Inner projections for Hooke's atom

Two electrons in ℝ³ have H = ½(p₁² + p₂² + r₁² + r₂²) + V in oscillator units, with V = 3/r at distance r. In atomic units that is ω = 1/9. E is the third level with relative angular momentum 1 (a triplet) and an unexcited centre of mass.

Bounds are rounded outwards (lower ones down, upper ones up). Gaps come from the printed numbers.

Write the state as f(r) times the free r exp(−r²/4). On f, H = 4 + K + V, and means ⟨…⟩ have the weight r⁴ exp(−r²/2). Here Krᵏ = k rᵏ − k(k + 3) rᵏ⁻², so Kr = −4/r + r, Kr² = −10 + 2r², Kr³ = −18r + 3r³ and Kr⁴ = −28r² + 4r⁴. Its levels are 0, 2, 4, 6, 8, … ⟨Krᵏ⟩ = 0 and ⟨r⟩ = μ = (8/3)√(2/π) ≈ 2.127692 give ⟨r⁻¹⟩ = (1/4)μ, ⟨r²⟩ = 5, ⟨r³⟩ = 6μ, ⟨r⁴⟩ = 35, ⟨r⁵⟩ = 48μ, ⟨r⁶⟩ = 315, ⟨r⁷⟩ = 480μ, ⟨r⁸⟩ = 3465 and ⟨r⁹⟩ = 5760μ.

Schwarz's inequality gives V ≥ |g⟩⟨g|/⟨g²/V⟩ for any g. Choosing g = (K − ε)f makes this weaker repulsion solvable: it lifts as many of K's levels above ε as the quadratic form G = ⟨fg⟩ + ⟨g²/V⟩ has negative directions. Try f = 1 − (2/5)r² + (1/35)r⁴, with Kf = 4 − (8/5)r² + (4/35)r⁴ and 1/V = r/3:
⟨f²⟩ = ⟨1 − (4/5)r² + (38/175)r⁴ − (4/175)r⁶ + (1/1225)r⁸⟩ = 1 − 4 + 38/5 − 36/5 + 99/35 = 8/35
⟨rf²⟩ = ⟨r − (4/5)r³ + (38/175)r⁵ − (4/175)r⁷ + (1/1225)r⁹⟩ = μ − (24/5)μ + (1824/175)μ − (384/35)μ + (1152/245)μ = (433/1225)μ.
So G ≈ 0.25069(ε − 4)² − 0.22857(ε − 4), negative from 4.000 to 4.912. Hence E − 4 ≥ 4.911.

At ε = 5.256, one of three levels must be lifted:
f = 1 − 0.29r + 0.694r² − 0.648r³ + 0.128r⁴
g = 1.16/r − 12.196 + 12.89824r − 5.843664r² + 1.461888r³ − 0.160768r⁴
⟨fg⟩ ≈ −0.695588
⟨g²/V⟩ ≈ 0.695289.
G ≈ −0.000299 < 0, so E − 4 ≥ 5.256. Bazley's projection on 3, 4, 8, 16 and 32 of K's eigenfunctions gives 5.133, 5.223, 5.2605, 5.2667 and 5.26808.

Building f from the first n of 1, r, r², …, with Rayleigh–Ritz in the same, encloses E − 4. Gaps are relative to V's shift of this level, about 1.27.
n | lower | upper | gap | time
6 | 5.268486 | 5.268503 | 0.0013% | 20 ms
8 | 5.26849974524 | 5.26849974589 | 5.1×10⁻⁸% | 30 ms
So 9.26849974524 ≤ E ≤ 9.26849974589.